Boundary terms in a cluster bound for the infinite-U Hubbard model on the face-centred cubic lattice at n = 5/6

Spin-½ electrons move on an infinite three-dimensional lattice, and the operators c are projected so that no site is doubly occupied. The bond vectors, in the lattice basis, are (1,0,0), (0,1,0), (0,0,1), (1,0,−1), (1,−1,0), (0,1,−1). Each site has twelve bonds.

  H = −Σ_bonds t T_ij,

with T_ij = Σ_σ (c†_iσ c_jσ + h.c.) and n_i = n_i↑ + n_i↓. Here t = 1. There are n = 5/6 electrons per site, and e is the ground-state energy per site.

Take the cluster 001 002 010 011 100 101 110, with sites numbered 1 to 7 in that order. Sites are named by position, so 100 is the site at (1,0,0). Which equalities between the means of equivalent operators raise its lower bound on e most, starting from equal weights?

Bounds are rounded outwards (lower ones down, upper ones up). Gaps and percentages come from the printed numbers.

Averaging a ground state over the lattice's symmetries keeps its energy and gives equivalent terms equal means. So if a cluster operator h has the same total coefficient, for each type of term, as one cell of H − μ Σ n_i, then e − (5/6)μ = ⟨h⟩, which is at least the lowest level λ of h over all sectors of particle number and Sᶻ. Each bound has its own best μ, and a cluster's means refer to a mixture of the lowest states of h with the right density. The cluster has the bonds 12 13 14 15 16 24 26 34 35 37 46 47 56 57 67. Equal weights give
  h = −0.4(T_12 + T_13 + T_14 + T_15 + T_16 + T_24 + T_26 + T_34 + T_35 + T_37 + T_46 + T_47 + T_56 + T_57 + T_67) − μ[(1/7)(n_1 + n_2 + n_3 + n_4 + n_5 + n_6 + n_7)],
and e ≥ −1.3966 at μ ≈ 5.69. The largest sector has 210 states. Some of the means that should agree are (uncertified)
  T_12 0.197, T_13 0.258, T_14 0.234, T_35 0.218;
  n_1 0.803, n_2 0.891, n_3 0.845.

Upper bounds come from trial states. Uncorrelated sites, filled at random, have energy 0. A Fermi sea with one fixed spin direction on each site (a net spin of 0.42 per site) gives e ≤ −0.6047. Separate rods holding 13/24 of the bonds, in matrix-product states of bond dimension 120, give e ≤ −0.6021. A gap is the distance from a lower bound to −0.6047, relative to the energy 0.6047 gained over the uncorrelated sites.

If operators F and G are equivalent in the lattice, a multiple of F − G may be added to h, and the best one forces ⟨F⟩ = ⟨G⟩. Below, operators are averaged over the permutations generated by (3 5)(4 6) and (1 4)(5 7). We write S_i for the spin at i and S_ij = ½ c†_i σ c_j + h.c. (σ being the Pauli matrices). For the five types of operator whose means disagree most, among simple ones on up to three orbitals, imposing just the most violated relation gives
  S_1·S_4 − S_1·S_2, with mean 0.191: e ≥ −1.3915;
  n_1 S_3·S_4 − n_1 S_2·S_4, with mean 0.166: e ≥ −1.3912;
  n_2 S_1·S_3 − n_3 S_1·S_2, with mean 0.156: e ≥ −1.3922;
  n_2 − n_1, with mean 0.088: e ≥ −1.3836;
  n_3 n_5 n_7 − n_1 n_4 n_6, with mean 0.088: e ≥ −1.3946.
Each step below makes such trials and keeps the best, reoptimizing all coefficients. An arrow is a translation, and ~ another symmetry.
step | F | G | their sites | ⟨F⟩, ⟨G⟩ before | both after | lower bound | its rise as a share of the starting gap
1 | n_2 | n_1 | 002 → 001 | 0.891, 0.803 | 0.826 | −1.3836 | 1.6%
2 | n_2 S_1·S_4 | n_1 S_2·S_4 | 002 001 011 ~ 001 002 011 | 0.014, −0.158 | −0.101 | −1.3776 | 0.8%
3 | S_1·S_46 | S_3·S_15 | 001 011 101 ~ 010 001 100 | −0.058, −0.146 | −0.102 | −1.3673 | 1.3%
4 | n_3 n_5 | n_1 n_4 | 010 100 ~ 001 011 | 0.722, 0.639 | 0.674 | −1.3617 | 0.7%
5 | S_2·S_14 | S_1·S_34 | 002 001 011 ~ 001 010 011 | −0.065, −0.115 | −0.082 | −1.3402 | 2.7%
6 | n_3 S_1·S_5 | n_2 S_1·S_4 | 010 001 100 ~ 002 001 011 | −0.010, −0.085 | −0.038 | −1.3247 | 2.0%
7 | n_3 T_57 | n_2 T_14 | 010 100 110 ~ 002 001 011 | 0.238, 0.170 | 0.178 | −1.3092 | 2.0%
8 | n_3 T_15 | n_1 T_46 | 010 001 100 ~ 001 011 101 | 0.213, 0.170 | 0.194 | −1.2999 | 1.2%
9 | S_3·S_12 | S_2·S_13 | 010 001 002 ~ 002 001 010 | 0.024, −0.001 | 0.018 | −1.2936 | 0.8%

At step 8 the largest mismatch, 0.058 between S_3·S_5 and S_1·S_3, would have gained 0.0032, against 0.0093 for the one kept. Steps 2, 3, 4, 5, 6, 7, 8 and 9 bring in operators that h did not contain. Rounded to three decimals, the final certificate, at μ = 6.774, adds to h
  0.397(n_2 − n_1) + 0.304(n_2 S_1·S_4 − n_1 S_2·S_4) + 0.136(S_1·S_46 − S_3·S_15) + 0.652(n_3 n_5 − n_1 n_4) + 0.886(S_2·S_14 − S_1·S_34) + 0.245(n_3 S_1·S_5 − n_2 S_1·S_4) + 0.519(n_3 T_57 − n_2 T_14) + 0.429(n_3 T_15 − n_1 T_46) + 0.454(S_3·S_12 − S_2·S_13).
With 0, 1, 2, … electrons the lowest levels are about 0.00, −2.76, −5.00, −6.18, −6.72, −6.939, −6.939, −6.938. The proved minimum gives e ≥ −6.9388 + 6.774 × 5/6 = −1.2938. A separate certificate, not shown, has less rounded coefficients, and its own minimum over all particle numbers gives −1.2936.

Optimizing the weights of H's terms imposes 5 relations and gives −1.3334. Whole families add to that:
family | more relations | lower bound | share of that gap closed
+ S_k·S_ij | 12 | −1.3091 | 3.3%
+ n_k S_i·S_j | 12 | −1.3121 | 2.9%
+ n_k T_ij | 12 | −1.3217 | 1.6%
+ S_i·S_j | 3 | −1.3268 | 0.9%
+ the families on up to two orbitals together | 6 | −1.3232 | 1.4%
+ the families on up to three orbitals together | 47 | −1.2669 | 9.1%
The single families' largest mismatches at the optimized weights are S_3·S_14 −0.063 against S_1·S_34 −0.090; n_3 S_1·S_5 0.015 against n_1 S_2·S_4 −0.133; n_3 T_57 0.214 against n_1 T_24 0.199; S_1·S_3 −0.018 against S_1·S_2 −0.175.
The families n_i n_j and n_k n_i n_j, with eight relations in all, gain next to nothing alone and have no row. The last row took 2 s from a warm start, and the nine chosen relations reach 79% of its gain over their starting point.

Result: −1.2669 ≤ e ≤ −0.6047, a gap of 110%. The lower bound comes from adding the families on up to three orbitals together, by a separate certificate that is not shown.